Raising a lower bound a few operators at a time: two C–H σ bonds of methyl hydroperoxide

Methyl hydroperoxide (CH₄O₂, SMILES COO, with its heavy atoms numbered from the left). Bond lengths in Å: C–H4, C–H5 1.09. We keep 4 electrons in 4 localized RHF/cc-pVDZ orbitals, and freeze the other 22. Filled in the mean field: 1 = σ(C–H4), 2 = σ(C–H5). Empty: 3 = σ*(C–H4), 4 = σ*(C–H5).

Let a_p and b_p remove an up and a down electron from orbital p, and E_pq = a_p†a_q + b_p†b_q. Then H = Σ h_pq E_pq + ½ Σ (pq|rs) (E_pq E_rs − δ_qr E_ps) is defined by these rounded integrals, with h_pq = h_qp and (pq|rs) = (qp|rs) = (rs|pq). Any others are set to zero. That can drop small repulsion integrals. With that and the rounding, this H is only a model of the active space. Energies are in millihartree.
h11 = −2182, h22 = −2182, h33 = −1309, h44 = −1309, h12 = −147, h13 = −177, h14 = −56, h23 = −56, h24 = −177, h34 = −35
(11|11) = 704, (11|22) = 408, (11|33) = 633, (11|44) = 415, (22|22) = 704, (22|33) = 415, (22|44) = 633, (33|33) = 623, (33|44) = 422, (44|44) = 623
(12|12) = 16, (13|13) = 153, (14|14) = 20, (23|23) = 20, (24|24) = 153, (34|34) = 21
(11|12) = 19, (11|13) = 2, (11|14) = 5, (11|23) = 30, (11|24) = 95, (11|34) = 7, (22|12) = 19, (22|13) = 95, (22|14) = 30, (22|23) = 5, (22|24) = 2, (22|34) = 7, (33|12) = 12, (33|13) = −2, (33|23) = 21, (33|24) = 100, (44|12) = 12, (44|13) = 100, (44|14) = 21, (44|24) = −2
(12|13) = 9, (12|14) = 15, (12|23) = 15, (12|24) = 9, (12|34) = 14, (13|14) = 4, (13|23) = −5, (13|24) = 41, (13|34) = −7, (14|23) = 14, (14|24) = −5, (14|34) = 17, (23|24) = 4, (23|34) = 17, (24|34) = −7

E₀ is the lowest energy of this finite-basis H for 4 electrons with total spin 0. ⟨H⟩ is linear in the moments γ_pq = ⟨E_pq⟩ and Γ(pq|rs) = ⟨E_pq E_rs⟩ − δ_qr γ_ps, the spin-free one- and two-electron reduced density matrices (RDMs). As H is real, we can take the state to be real, with γ_pq = γ_qp and Γ(pq|rs) = Γ(rs|pq) = Γ(qp|sr). Minimizing ⟨H⟩ over all values of the moments that meet a chosen set of necessary conditions is a semidefinite program, and gives a lower bound (the variational 2-RDM method, or bootstrap).

Our operators are the excitations E_pq, the triplet excitations M_pq = √6 b_p†a_q, the singlet pairs S_pq = b_q a_p + b_p a_q, the triplet pairs T_pq = √6 a_q a_p, the hole pairs S† and T†, and c_p = √2 a_p and c†. The square roots only clear fractions. Averaging a state over all directions of its spin leaves γ and Γ unchanged, so we always do so, for trial states too. Then γ and Γ determine the averages of our operators' products. Normal ordering gives
⟨E_pq†E_rs⟩ = δ_pr γ_qs + Γ(qp|rs)
⟨M_pq†M_rs⟩ = 3δ_pr γ_qs − Γ(qp|rs) − 2Γ(qs|rp)
⟨S_pq†S_rs⟩ = Γ(pr|qs) + Γ(ps|qr)
For holes, add 2δ_pq w_rs + 2δ_rs w_pq − δ_ps w_rq − δ_rq w_ps to each Γ(pq|rs), where w = δ − γ.

The N-representability conditions that we impose are:
- Sum rules, two for the number of electrons and one for the total spin: Σ γ_pp = 4, Σ_r Γ(pq|rr) = 3γ_pq and Σ_r Γ(pr|rq) = 0.
- Box bounds: 0 ≤ γ_pp ≤ 2, 0 ≤ Γ(pp|qq) ≤ 4, and any other γ is within ±1 and Γ within ±2.
- ⟨A†A⟩ ≥ 0 for each single operator A above.
- The square O†O has ⟨O†O⟩ ≥ 0 for every real combination O of the operators in a chosen basis, so that their moment matrix ⟨A†B⟩ is positive semidefinite. It has a block for each type of operator, and the constant 1 counts as type E. Complete blocks give the P (S, T), Q (S†, T†) and G (E, M) conditions.

This H is small enough to diagonalize, so we do that first. To make a trial state, we take the main kets of the exact lowest state, and optimize and round their amplitudes. This trial state, which we don't normalize, gives an upper bound. In its kets, pq creates the singlet pair a_p†b_q† + a_q†b_p†, and pp creates a_p†b_p†.
ψ = 500|11 22⟩ − 45|11 44⟩ − 45|22 33⟩ − 10|13 24⟩ − 6|14 23⟩ − 4|11 33⟩ − 4|12 33⟩ − 4|12 44⟩ − 4|22 44⟩ + 4|33 44⟩
Its energy is U ≈ −5750.415, and its correlation energy, counted from its first ket, is 30. The orbitals hold 1.98, 1.98, 0.02 and 0.02 electrons. By the gap we mean U minus the lower bound, and by a gain or loss a rise or fall of the lower bound. We also solve with complete blocks beforehand, and use that bound and E₀ to judge our progress and decide when to stop.

We start with the operators that come nearest to annihilating ψ, those whose ⟨A†A⟩ in ψ is under 0.1 times its average over all states with this number and spin:
Block E: all but the constant, E11, E22, E31, E32, E41 and E42
Block M: all but M31, M32, M41 and M42
Block S: all but S11, S12 and S22
Block S†: all but S33†, S34† and S44†
Block T: all but T12
Block T†: all but T34†
Block c: c3, c4
Block c†: c1†, c2†
The bound is then −6704.

At each step we look for single operators or small groups that would rule out the current minimizer, and shortlist them, mainly by cheap estimates that use ψ. We try each candidate by solving again, and keep the one that raises the bound most per operator. Those that we show or work through are picked afterwards: the winner, and a sample that favours large gains and violations. Choices are made before rounding, and ties or very near ties are broken arbitrarily. Gains, losses and computed bounds follow from the rounded gaps, so a very small gain or loss shows as zero. Moments, matrix entries, weights and other diagnostics are each rounded from unrounded values, so they can disagree in the last digits, or show as zero when small. Numbers are computed in floating point unless they are called proved. Proved bounds are rounded outwards, and the windows between them come from the printed numbers, as do percentages. By the minimizer we mean the optimal moments, taken near their analytic centre if they aren't unique.

The dual solution is a certificate: it writes ⟨H⟩ as the bound plus nonnegative terms, such as weighted squares. A term's slack is its value in ψ, so the slacks add up to the gap and show where the bound, or ψ, falls short. In a tight certificate, an operator's square can therefore have a large weight only if the operator nearly annihilates ψ. A certificate's split into squares isn't unique, so squares that we quote in different places can come from different splits.

Step 1. The gap is 954. We try 16 candidates.
The off-diagonal moments that lower the minimizer's energy most, relative to ψ, are Γ(13|13) = −2 (−0.18 in ψ; coefficient 153 in ⟨H⟩, counting every term with this moment), Γ(24|24) = −2 (−0.18 in ψ; coefficient 153 in ⟨H⟩), Γ(13|24) = −2 (−0.06 in ψ; coefficient 82 in ⟨H⟩) and Γ(14|23) = −2 (−0.01 in ψ; coefficient 28 in ⟨H⟩).
As a check, we then solve for each operator not yet in block E, with these gains: the constant → 0; E11 → 0; E22 → 0; E31 → 476; E32 → 131; E41 → 131; E42 → 476.
And for each not yet in block M: M31 → 411; M32 → 263; M41 → 263; M42 → 411.
And for each not yet in block S: S11 → 347; S12 → 152; S22 → 347.
And for each not yet in block S†: S33† → 352; S34† → 144; S44† → 352.
The best of these is also the best of our candidates. We keep E31, which moves an electron from σ(C–H4) to σ*(C–H4). To see why E13 and E31 go together, note that E13|22 33⟩ = E31|11 22⟩. These kets have amplitudes −45 and 500 in ψ, so they cancel in E13 + 0.09 E31. Its square averages to 0.0017 in ψ, against 0.018 for E13 alone. The new certificate has E31 in the square of E13 + 0.54 E24 + 0.2 E31 − 0.07 E23 + …, with weight 388, and its cross terms with E31 supply all of the coefficient 153 of Γ(13|13) in ⟨H⟩.

Step 2. The gap is 478. We try 15 candidates, and show 9.
Terms with most slack, taking at most one from each block: 153(2 + Γ(24|24)) has 279; 28(2 + Γ(14|23)) has 56.
(a) The minimizer has Γ(23|24) = −2 (0.00 in ψ; coefficient 8 in ⟨H⟩), Γ(14|24) = 2 (0.02 in ψ; coefficient −10 in ⟨H⟩), γ22 = 1.99, γ33 = 0.02, γ44 = 0.01, Γ(14|32) = 0.00, Γ(14|41) = −0.01, Γ(23|32) = −0.02 and Γ(24|42) = 0.01. For O = E14 − E23 − E42,
⟨O†O⟩ = [γ44 + Γ(14|41)] + [γ33 + Γ(23|32)] + [γ22 + Γ(24|42)] − 2Γ(14|32) − 2Γ(14|24) + 2Γ(23|24) = 0.00 + 0.00 + 2.00 + 0.00 − 4.00 − 4.00 = −6.00, against 2.0 in ψ.
Adding E42 would constrain Γ(24|24), Γ(14|24) and Γ(23|24), whose box-bound terms have slack 279 + 20 + 16 = 315. It gains 319.
(b) The minimizer has Γ(23|24) = −2 (0.00 in ψ; coefficient 8 in ⟨H⟩) and Γ(14|24) = 2 (0.02 in ψ; coefficient −10 in ⟨H⟩). For A = M14, B = M23 and C = M42,
⟨A†A⟩ = 3γ44 − 2Γ(11|44) − Γ(14|41) = 0.00
⟨A†B⟩ = −2Γ(12|34) − Γ(14|32) = 0, ⟨B†B⟩ = 3γ33 − 2Γ(22|33) − Γ(23|32) = 0.00
⟨A†C⟩ = −3Γ(14|24) = −6, ⟨B†C⟩ = −3Γ(23|24) = 6, ⟨C†C⟩ = 3γ22 − 2Γ(22|44) − Γ(24|42) = 5.97
So O = A − B + C has ⟨O†O⟩ = −18, against 5.9 in ψ.
Adding M42 would constrain Γ(24|24), Γ(14|23), Γ(14|24) and Γ(23|24), whose box-bound terms have slack 279 + 56 + 20 + 16 = 371. It gains 361.
Gains from other candidates: M32 → 112; S11 → 48; S12 → 78; S22 → 335; S44† → 339; T12 → 46; T34† → 46.
We keep M42, which moves an electron from σ(C–H5) to σ*(C–H5) and flips its spin. Note that M24|11 44⟩ = −M42|11 22⟩. These kets have amplitudes −45 and 500 in ψ, so they cancel in M24 − 0.09 M42. Its square averages to 0.0012 in ψ, against 0.049 for M24 alone. The new certificate has M42 in the square of M24 + 0.27 M13 − 0.21 M42 + 0.13 M34 + …, with weight 124, and its cross terms with M42 supply all of the coefficient 153 of Γ(24|24) in ⟨H⟩.

Step 3. The gap is 117.2. We try 14 candidates, and show 9.
Slack in each block or other part of the certificate, leaving out any that rounds to zero: box bounds 80, E 18, M 14, S 1, S† 4.
Terms with most slack: 20(2 + Γ(14|14)) has 40; 20(2 + Γ(23|23)) has 40.
(a) The minimizer has Γ(23|23) = −2 (−0.02 in ψ; coefficient 20 in ⟨H⟩), γ22 = 1.95, γ33 = 0.05, Γ(22|33) = 0.10 and Γ(23|32) = −0.05. For O = M23 − 0.6 M32,
⟨O†O⟩ = [3γ33 − 2Γ(22|33) − Γ(23|32)] + 0.36[3γ22 − 2Γ(22|33) − Γ(23|32)] + 3.6Γ(23|23) = 0.00 + 2.05 − 7.20 = −5.15, against 2.1 in ψ.
Adding M32 would constrain Γ(23|23), whose box-bound term has slack 40. It gains 50.2.
(b) The minimizer has Γ(22|22) = 1.90 and Γ(33|33) = 0.00. For O = S33 + 0.6 S22,
⟨O†O⟩ = 2Γ(33|33) + 0.72Γ(22|22) + 2.4Γ(23|23) = 0.00 + 1.37 − 4.80 = −3.43, against 1.4 in ψ.
Adding S22 would constrain Γ(23|23), whose box-bound term has slack 40. It gains 49.6.
(c) For O = S22† + 0.6 S33†,
⟨O†O⟩ = [4 − 4γ22 + 2Γ(22|22)] + 0.36[4 − 4γ33 + 2Γ(33|33)] + 2.4Γ(23|23) = 0.00 + 1.37 − 4.80 = −3.43, against 1.4 in ψ.
Adding S33† would constrain Γ(23|23), whose box-bound term has slack 40. It gains 54.8.
Gains from other candidates: E32 → 44.7; E42 → 14.3; M41 → 51.1; S11 → 51.4; S34† → 7.2; S44† → 51.2.
We keep S33†, which puts a singlet pair into σ*(C–H4). Note that S11†|22 33⟩ = S33†|11 22⟩. These kets have amplitudes −45 and 500 in ψ, so they cancel in S11† + 0.09 S33†. Its square averages to 0.00026 in ψ, against 0.032 for S11† alone. The new certificate has S33† in the square of S11† + 0.18 S22† − 0.18 S13† + 0.13 S33† + …, with weight 210, and its cross terms with S33† supply all of the coefficient 20 of Γ(23|23) in ⟨H⟩.

Step 4. The gap is 62.4. We try 16 candidates, and show 5.
Terms with most slack: 20(2 + Γ(14|14)) has 40; the square of E24 + 0.61 E13 − 0.3 E33 + 0.21 E31 + … with weight 165 has 9.
(a) The minimizer has Γ(14|14) = −2 (−0.02 in ψ; coefficient 20 in ⟨H⟩), γ11 = 1.97, γ44 = 0.04, Γ(11|44) = 0.07 and Γ(14|41) = −0.03. For O = M14 − 0.6 M41,
⟨O†O⟩ = [3γ44 − 2Γ(11|44) − Γ(14|41)] + 0.36[3γ11 − 2Γ(11|44) − Γ(14|41)] + 3.6Γ(14|14) = 0.01 + 2.09 − 7.20 = −5.10, against 2.1 in ψ.
Adding M41 would constrain Γ(14|14), whose box-bound term has slack 40. It gains 46.8.
(b) For O = E14 + 0.6 E41,
⟨O†O⟩ = [γ44 + Γ(14|41)] + 0.36[γ11 + Γ(14|41)] + 1.2Γ(14|14) = 0.01 + 0.70 − 2.40 = −1.69, against 0.69 in ψ.
Adding E41 would constrain Γ(14|14), whose box-bound term has slack 40. It gains 40.1.
(c) The minimizer has Γ(11|11) = 1.96 and Γ(44|44) = 0.00. For O = S11† + 0.6 S44†,
⟨O†O⟩ = [4 − 4γ11 + 2Γ(11|11)] + 0.36[4 − 4γ44 + 2Γ(44|44)] + 2.4Γ(14|14) = 0.04 + 1.38 − 4.80 = −3.38, against 1.4 in ψ.
Adding S44† would constrain Γ(14|14), whose box-bound term has slack 40. It gains 40.9.
Gains from other candidates: M32 → 4.9; S11 → 42.9.
We keep M41, which moves an electron from σ(C–H4) to σ*(C–H5) and flips its spin.

Step 5. The gap is 15.62. We try 16 candidates.
Terms with most slack: the square of E13 + 0.6 E24 − 0.29 E33 + 0.19 E44 + … with weight 180 has 4.7; the square of M23 − 0.69 M43 + 0.39 M14 − 0.35 M21 + … with weight 76 has 3.3.
Off the diagonal, the energy is lowered most by Γ(13|24) = −0.20 (−0.06 in ψ; coefficient 82 in ⟨H⟩), Γ(24|24) = −0.24 (−0.18 in ψ; coefficient 153 in ⟨H⟩) and γ13 = 0.020 (0.000 in ψ; coefficient −354 in ⟨H⟩).
As a check, we then solve for each operator not yet in block E, with these gains: the constant → 0.05; E11 → 0.06; E22 → 0.03; E32 → 0.19; E41 → 0.03; E42 → 4.88.
And for each not yet in block M: M31 → 0.73; M32 → 1.57.
And for each not yet in block S: S11 → 1.86; S12 → 0.03; S22 → 2.20.
And for each not yet in block S†: S34† → 0.40; S44† → 1.37.
And for each not yet in block T: T12 → 0.01.
And for each not yet in block T†: T34† → 0.01.
The best of these is also the best of our candidates. We keep E42, which moves an electron from σ(C–H5) to σ*(C–H5). Note that E24|11 44⟩ = E42|11 22⟩. These kets have amplitudes −45 and 500 in ψ, so they cancel in E24 + 0.09 E42. Its square averages to 0.0017 in ψ, against 0.018 for E24 alone. The new certificate has E42 in the square of E13 + 0.86 E24 − 0.21 E33 + 0.12 E42 + …, with weight 105, and its cross terms with E42 supply 25 of the coefficient 82 of Γ(13|24) in ⟨H⟩.

If a square averages to −v at the minimizer, forcing it up to zero should raise the bound by about kv²/2, where k is its stiffness. A new operator often gains more than that, since it allows other squares too. One extra solve gives the stiffness of every square: 1/k = gᵀ(∇²Φ)⁻¹g, where g is the gradient of that average with respect to the independent moments, and Φ = −μ Σ log det is the interior-point solver's barrier, summed over the blocks and scalar inequalities, at the central path's point with μ = gap/200. These estimates can be a poor guide, so we leave them out at steps where box bounds account for much of the gap, and out of a step's table, or its set of worked examples, if that has an estimate far above the gap.

Step 6. The gap is 10.74. We try 17 candidates, and show 8.
Slack by part: E 2.9, M 5.3, S 0.4, S† 1.9, T 0.1, T† 0.1.
(a) The minimizer has Γ(14|23) = −0.16 (−0.01 in ψ; coefficient 28 in ⟨H⟩) and Γ(11|22) = 3.905 (3.931 in ψ). For A = S12† and B = S34†,
⟨A†A⟩ = 2 − γ11 − γ22 + Γ(11|22) + Γ(12|21) = 0.007
⟨A†B⟩ = Γ(13|24) + Γ(14|23) = −0.22, ⟨B†B⟩ = 2 − γ33 − γ44 + Γ(33|44) + Γ(34|43) = 1.99
So O = A + 0.1B has ⟨O†O⟩ = −0.017, against 0.010 in ψ.
Adding S34† would give the enlarged matrix the lowest eigenvalue −0.019, whose eigenvector's square has stiffness 2900, which suggests a gain of 0.52. It gains 0.51.
(b) The minimizer has Γ(14|23) = −0.16 (−0.01 in ψ; coefficient 28 in ⟨H⟩). For A = M13, B = M24, C = M31 and D = M42,
⟨A†A⟩ = 3γ33 − 2Γ(11|33) − Γ(13|31) = 0.08
⟨A†B⟩ = −2Γ(12|43) − Γ(13|42) = 0.032, ⟨B†B⟩ = 3γ44 − 2Γ(22|44) − Γ(24|42) = 0.08
⟨A†C⟩ = −3Γ(13|13) = 0.67, ⟨B†C⟩ = −Γ(13|24) − 2Γ(14|23) = 0.37, ⟨C†C⟩ = 3γ11 − 2Γ(11|33) − Γ(13|31) = 5.91
⟨A†D⟩ = −Γ(13|24) − 2Γ(14|23) = 0.37, ⟨B†D⟩ = −3Γ(24|24) = 0.65, ⟨C†D⟩ = −2Γ(12|43) − Γ(13|42) = 0.03, ⟨D†D⟩ = 3γ22 − 2Γ(22|44) − Γ(24|42) = 5.92
So O = A + B − 0.2C − 0.2D has ⟨O†O⟩ = −0.12, against 0.12 in ψ.
Adding M31 would give eigenvalue −0.071 and stiffness 760, so we expect 1.9. It gains 2.09.
(c) The minimizer has Γ(33|33) = 0.005 (0.016 in ψ), Γ(13|13) = −0.22 (−0.18 in ψ; coefficient 153 in ⟨H⟩) and Γ(11|11) = 1.97. For O = S33 + 0.1 S11,
⟨O†O⟩ = 2Γ(33|33) + 0.02Γ(11|11) + 0.4Γ(13|13) = 0.010 + 0.039 − 0.088 = −0.039, against 0.0012 in ψ.
Adding S11 would give eigenvalue −0.044 and stiffness 3400, so we expect 3.3. It gains 4.00.
Gains from other candidates: E11 and E22 → 3.68; E41 → 0.55; S11 and S22 → 5.60; S22 → 3.14; S44† → 1.27.
We keep S11, which takes a singlet pair from σ(C–H4). Note that S33|22 33⟩ = S11|11 22⟩. These kets have amplitudes −45 and 500 in ψ, so they cancel in S33 + 0.09 S11. Its square averages to 0.00076 in ψ, against 0.033 for S33 alone. The new certificate has S11 in the square of S33 − 0.54 S13 + 0.19 S44 + 0.1 S11 + …, with weight 126, and its cross terms with S11 supply 51 of the coefficient 153 of Γ(13|13) in ⟨H⟩.

Step 7. The gap is 6.74. We try 13 candidates, and show 6.
Terms with most slack: the square of M24 + 0.32 M13 + 0.32 M22 + 0.3 M23 + … with weight 129 has 1.7; the square of E21 − 0.84 E12 + 0.76 E43 − 0.6 E34 + … with weight 73 has 1.1; the square of S11† − 0.28 S13† + 0.23 S22† + 0.11 S33† + … with weight 194 has 1.0.
(a) The minimizer has Γ(23|23) = −0.13 (−0.02 in ψ; coefficient 20 in ⟨H⟩), Γ(34|34) = −0.002 (0.003 in ψ; coefficient 21 in ⟨H⟩), Γ(22|22) = 1.97, Γ(24|24) = −0.195, Γ(33|33) = 0.020 and Γ(44|44) = 0.017. For O = S44 + 0.6 S33 + 0.1 S22,
⟨O†O⟩ = 2Γ(44|44) + 0.72Γ(33|33) + 0.02Γ(22|22) + 2.4Γ(34|34) + 0.4Γ(24|24) + 0.24Γ(23|23) = 0.034 + 0.014 + 0.039 − 0.005 − 0.078 − 0.031 = −0.027, against 0.017 in ψ.
Adding S22 would give eigenvalue −0.043 and stiffness 1300, so we expect 1.2. It gains 1.60.
(b) The minimizer has Γ(14|23) = −0.15 (−0.01 in ψ; coefficient 28 in ⟨H⟩). For A = M24, B = M13, C = M42 and D = M31,
⟨A†A⟩ = 3γ44 − 2Γ(22|44) − Γ(24|42) = 0.064
⟨A†B⟩ = −2Γ(12|43) − Γ(13|42) = 0.024, ⟨B†B⟩ = 3γ33 − 2Γ(11|33) − Γ(13|31) = 0.072
⟨A†C⟩ = −3Γ(24|24) = 0.58, ⟨B†C⟩ = −Γ(13|24) − 2Γ(14|23) = 0.38, ⟨C†C⟩ = 3γ22 − 2Γ(22|44) − Γ(24|42) = 5.93
⟨A†D⟩ = −Γ(13|24) − 2Γ(14|23) = 0.38, ⟨B†D⟩ = −3Γ(13|13) = 0.57, ⟨C†D⟩ = −2Γ(12|43) − Γ(13|42) = 0.02, ⟨D†D⟩ = 3γ11 − 2Γ(11|33) − Γ(13|31) = 5.92
So O = A + 0.9B − 0.2C − 0.15D has ⟨O†O⟩ = −0.10, against 0.079 in ψ.
Adding M31 would give eigenvalue −0.065 and stiffness 810, so we expect 1.7. It gains 1.94.
Gains from other candidates: E32 → 1.13; M32 → 1.17; S12 → 0.88; S44† → 1.18.
We keep M31, which moves an electron from σ(C–H4) to σ*(C–H4) and flips its spin.

Step 8. The gap is 4.80. We try 12 candidates, and show 5.
Terms with most slack: the square of S11† + 0.27 S22† − 0.12 S12† + 0.12 S33† + … with weight 160 has 1.0; the square of M14 + 0.75 M11 + 0.65 M23 − 0.63 M12 + … with weight 28 has 1.0; the square of E12 − 0.93 E21 − 0.67 E43 + 0.57 E34 + … with weight 54 has 0.9.
(a) The minimizer has Γ(23|23) = −0.171 (−0.02 in ψ; coefficient 20 in ⟨H⟩), γ22 = 1.98, γ33 = 0.019 and Γ(23|32) = −0.017. For O = E23 + 0.1 E32,
⟨O†O⟩ = [γ33 + Γ(23|32)] + 0.01[γ22 + Γ(23|32)] + 0.2Γ(23|23) = 0.0020 + 0.0196 − 0.0342 = −0.0126, against 0.017 in ψ.
Adding E32 would give eigenvalue −0.014 and stiffness 6000, so we expect 0.59. It gains 0.75.
(b) The minimizer has Γ(14|14) = −0.06 (−0.02 in ψ; coefficient 20 in ⟨H⟩) and Γ(13|23) = 0.033 (0.016 in ψ; coefficient −10 in ⟨H⟩). For A = S33, B = S44, C = S11 and D = S12,
⟨A†A⟩ = 2Γ(33|33) = 0.0336
⟨A†B⟩ = 2Γ(34|34) = 0.0024, ⟨B†B⟩ = 2Γ(44|44) = 0.042
⟨A†C⟩ = 2Γ(13|13) = −0.355, ⟨B†C⟩ = 2Γ(14|14) = −0.115, ⟨C†C⟩ = 2Γ(11|11) = 3.96
⟨A†D⟩ = 2Γ(13|23) = 0.067, ⟨B†D⟩ = 2Γ(14|24) = 0.06, ⟨C†D⟩ = 2Γ(11|12) = 0.01, ⟨D†D⟩ = Γ(11|22) + Γ(12|21) = 1.97
So O = A + 0.2B + 0.1C − 0.04D has ⟨O†O⟩ = −0.0030, against 0.0038 in ψ.
Adding S12 would give eigenvalue −0.0043 and stiffness 17000, so we expect 0.16. It gains 0.27.
(c) The minimizer has Γ(22|33) = 0.033. For O = M23 − 0.1 M32,
⟨O†O⟩ = [3γ33 − 2Γ(22|33) − Γ(23|32)] + 0.01[3γ22 − 2Γ(22|33) − Γ(23|32)] + 0.6Γ(23|23) = 0.008 + 0.059 − 0.103 = −0.036, against 0.053 in ψ.
Adding M32 would give eigenvalue −0.050 and stiffness 950, so we expect 1.2. It gains 1.52.
Gains from other candidates: S22 → 2.38; S44† → 2.12.
We keep S22, which takes a singlet pair from σ(C–H5). The new certificate has S22 in the square of S44 + 0.48 S33 + 0.43 S34 + 0.1 S22 + …, with weight 74, and its cross terms with S22 supply 15 of the coefficient 20 of Γ(23|23) in ⟨H⟩.

Step 9. The gap is 2.416. We try 14 candidates, and show 6.
Slack by part: E 0.85, M 0.42, S 0.30, S† 0.37, T 0.24, T† 0.24.
Off the diagonal, the energy is lowered most by Γ(13|24) = −0.074 (−0.055 in ψ; coefficient 82 in ⟨H⟩), Γ(11|23) = −0.024 (0.000 in ψ; coefficient 60 in ⟨H⟩) and Γ(24|24) = −0.187 (−0.178 in ψ; coefficient 153 in ⟨H⟩).
add | lowest eigenvector of the enlarged matrix | eigenvalue −v | eigenvector's square in ψ | k | kv²/2 | gain
1, E22 | 0.4 E24 − 0.3 E22 − 0.3 E44 + 0.7 + … | −0.0013 | 0.00081 | 400000 | 0.34 | 0.668
E11, E22 | 0.5 E22 − 0.5 E11 − 0.4 E33 + 0.4 E44 + … | −0.0045 | 0.00063 | 21000 | 0.21 | 0.668
E41 | 0.9 E24 − 0.4 E14 − 0.2 E13 − 0.021 E41 + … | −0.00053 | 0.00042 | 140000 | 0.020 | 0.056
M32 | 0.7 M23 + 0.6 M14 − 0.3 M13 − 0.03 M32 + … | −0.0046 | 0.0030 | 10000 | 0.11 | 0.135
S12 | 0.8 S33 + 0.4 S44 − 0.4 S34 − 0.05 S12 + … | −0.0024 | 0.00091 | 27000 | 0.078 | 0.097
S44† | 0.8 S22† + 0.6 S11† − 0.1 S24† + 0.09 S44† + … | −0.016 | 0.0009 | 5200 | 0.67 | 0.523
We keep S44†, which puts a singlet pair into σ*(C–H5).

Step 10. The gap is 1.893. We try 11 candidates, and show 7.
(a) The minimizer has Γ(14|23) = −0.026 (−0.008 in ψ; coefficient 28 in ⟨H⟩) and Γ(13|24) = −0.065 (−0.055 in ψ; coefficient 82 in ⟨H⟩). For A = S34 and B = S12,
⟨A†A⟩ = Γ(33|44) + Γ(34|43) = 0.00360
⟨A†B⟩ = Γ(13|24) + Γ(14|23) = −0.0915, ⟨B†B⟩ = Γ(11|22) + Γ(12|21) = 1.97
So O = A + 0.05B has ⟨O†O⟩ = −0.00063, against 0.00072 in ψ.
Adding S12 would give eigenvalue −0.0035 and stiffness 35000, so we expect 0.21. It gains 0.235.
(b) The minimizer has Γ(22|33) = 0.0355 (0.0333 in ψ) and Γ(11|44) = 0.0353 (0.0333 in ψ). For A = E11, B = E22, C = E33 and D = E44,
⟨A†A⟩ = γ11 + Γ(11|11) = 3.9597
⟨A†B⟩ = Γ(11|22) = 3.92635, ⟨B†B⟩ = γ22 + Γ(22|22) = 3.9598
⟨A†C⟩ = Γ(11|33) = 0.00126, ⟨B†C⟩ = Γ(22|33) = 0.03549, ⟨C†C⟩ = γ33 + Γ(33|33) = 0.0374
⟨A†D⟩ = Γ(11|44) = 0.03534, ⟨B†D⟩ = Γ(22|44) = 0.00110, ⟨C†D⟩ = Γ(33|44) = 0.00338, ⟨D†D⟩ = γ44 + Γ(44|44) = 0.0373
So O = A − B + C − D has ⟨O†O⟩ = −0.0022, against 0.0030 in ψ.
Adding E11 and E22 would give eigenvalue −0.0026 and stiffness 180000, so we expect 0.61. They gain 0.785, and separately they gain 0.004 and 0.004.
Gains from other candidates: E32 → 0.136; M32 → 0.130; S34† → 0.115; T12 → 0.006; T34† → 0.006.
We keep E11 and E22. The sum E11 + E33 counts the electrons in σ(C–H4) and σ*(C–H4) together, and that number fluctuates much less than its parts: its variance is 0.00075 in ψ, against 0.033 for E11 alone. The new certificate has E11 in the square of E11 − E22 − 0.95 E44 + 0.95 E33 − 0.72 E12 + …, with weight 91, and its cross terms with E11 supply −130 of the coefficient −294 of γ12 in ⟨H⟩.

With 11 operators added, the bound is −5751.523 and the gap is 1.108. We stop here, because little is left to gain in this way.

To judge what completing one block would gain, we can add up kv²/2 over the negative eigenvectors that it would have at the last minimizer:
block | lowest eigenvalue | Σ kv²/2 | gain
E | −0.0012 | 0.17 | 0.183
M | −0.0032 | 0.052 | 0.079
S | −0.0015 | 0.036 | 0.049
S† | −0.0012 | 0.036 | 0.043
T | −0.000045 | <0.001 | 0.002
T† | −0.000045 | <0.001 | 0.002
Completing every block, which gives all of P, Q and G, would leave a gap of 0.900. Adding the T1 and T2 conditions as well, ⟨O†O + OO†⟩ ≥ 0 for every cubic O, would leave 0.044.

The sum-of-squares certificate for the conditions that we chose, rounded to rational numbers and verified in exact arithmetic, proves E₀ ≥ −5751.524. These are some of its main squares:
weight | operator | slack
412 | E13 + 0.16 E24 + 0.1 E14 + 0.1 E31 + … | 0.10
400 | E24 + 0.1 E23 + 0.09 E42 − 0.08 E14 + … | 0.09
89 | E11 − E22 − 0.95 E44 + 0.95 E33 + … | 0.46
80 | M24 + 0.65 M44 + 0.64 M22 + 0.32 M13 + … | 0.13
68 | M13 − 0.62 M44 − 0.59 M22 − 0.13 M23 + … | 0.12
42 | S11† + 0.63 S22† + 0.18 S24† + 0.17 S13† + … | 0.02
Since E13 takes an electron from the nearly empty σ*(C–H4), it nearly annihilates ψ, and its square averages to only 0.018 there.

With the trial state, we have proved −5751.524 ≤ E₀ ≤ −5750.415, a window of 1.109, or 3.7% of ψ's correlation energy. Our earlier diagonalization gave E₀ ≈ −5750.459, so the lower bound is off by 1.065 and the upper by 0.044.